Replacing an exponential by a rational function for a Yukawa well in three dimensions

(a) A particle in three dimensions has H = −∇² + V with V = 1/r − 12e^(−r)/r (ħ²/2m = 1). E₀ is its lowest energy. Enclose E₀ using only rational arithmetic for the lower bound.
(b) As in (a), with V = 1/r − 36e^(−r)/r.

Bounds are rounded outwards (lower ones down, upper ones up). Gaps and percentages come from the rounded numbers as printed.

(a) The ground state has no node, so work among radial states. Here ∇²ψ = ψ″ + 2ψ′/r, with weight r².

For real W(r), integrating ‖ψ′ + Wψ‖² by parts gives H = A†A + U, with A = d/dr + W and U = V + div W − W², where div W = W′ + 2W/r (it is enough to treat ψ that vanish near r = 0). As A†A ≥ 0, E₀ ≥ inf U, and a number lies under U if the difference can be written with no negative term. Cutting the series of e^r makes the well deeper, so V may be replaced by a rational function under it.

With V ≥ 1/r − 12/(r + r²) and W = (72r + 89)/(16(r + 1)),
  div W − W² = −(5184r³ + 10512r² + 3041r − 2848)/(256r(r + 1)²)
  r(r + 1)²(U + 837/40) = 27r³/40 + 143r²/80 − 1221r/1280 + 1/8 = (r − 1/4)²(27r/40 + 2) + r²/8 + r/256 ≥ 0
so E₀ ≥ −837/40 = −20.925.

With V ≥ 1/r − 12/(r + r² + r³/2) and W = (89r + 112)/(20(r + 1)),
  div W − W² = −(7921r³ + 16376r² + 4964r − 4480)/(400r(r + 1)²)
  r(r + 1)²(r² + 2r + 2)(U + 101/5) = 159r⁵/400 + 251r⁴/200 + 2301r³/200 + 87r²/10 − 201r/50 + 2/5 = (r − 1/6)²(159r³/400 + 111r²/80 + 57391r/4800 + 44629/3600) + (1/4)(r − 9/20)² + 299r/57600 + 13/2592 ≥ 0
so E₀ ≥ −101/5 = −20.2.

Upper bound. With the true V, ψ = e^(−ar) has ⟨H⟩ = a² + a − 12a(2a/(2a + 1))², least near a = 5.38. For a = 16/3, E₀ ≤ 256/9 + 16/3 − 64(32/35)² < −19.7209.

So −20.2000 ≤ E₀ ≤ −19.7209, a gap of 1.7% of the kinetic energy (28.9). Numerically (uncertified) E₀ ≈ −19.72696. On the same scale the lower bounds −20.9250 and −20.2000 miss it by 4.1% and 1.6%, and the upper by 0.021%.

(b) With V ≥ 1/r − 36/(r + r²) and W = 7(118r + 125)/(50(r + 1)),
  div W − W² = −7(97468r³ + 194700r² + 85425r − 12500)/(2500r(r + 1)²)
  (r + 1)²(U + 1366/5) = 181r²/625 + 56r/25 + 1/100 ≥ 0
so E₀ ≥ −1366/5 = −273.2.

With V ≥ 1/r − 36/(r + r² + r³/2) and W = (495r + 526)/(30(r + 1)),
  div W − W² = −(245025r³ + 491040r² + 216346r − 31560)/(900r(r + 1)²)
  r(r + 1)²(r² + 2r + 2)(U + 13613/50) = r⁵/100 − 3r⁴/50 + 15181r³/450 + 7123r²/225 − 926r/225 + 2/15 = (1/100)r³(r − 3)² + (r − 1/16)²(30281r/900 + 512/15) + 12457r²/7200 + 907r/46080 ≥ 0
so E₀ ≥ −13613/50 = −272.26.

Upper bound. With the true V, ψ = e^(−ar) has ⟨H⟩ = a² + a − 36a(2a/(2a + 1))², least near a = 17.5. For a = 35/2, E₀ ≤ 1225/4 + 35/2 − 630(35/36)² = −19565/72 < −271.736.

So −272.260 ≤ E₀ ≤ −271.736, a gap of 0.17% of the kinetic energy (305). Numerically (uncertified) E₀ ≈ −271.7383. On the same scale the lower bounds −273.200 and −272.260 miss it by 0.48% and 0.17%, and the upper by 0.00075%.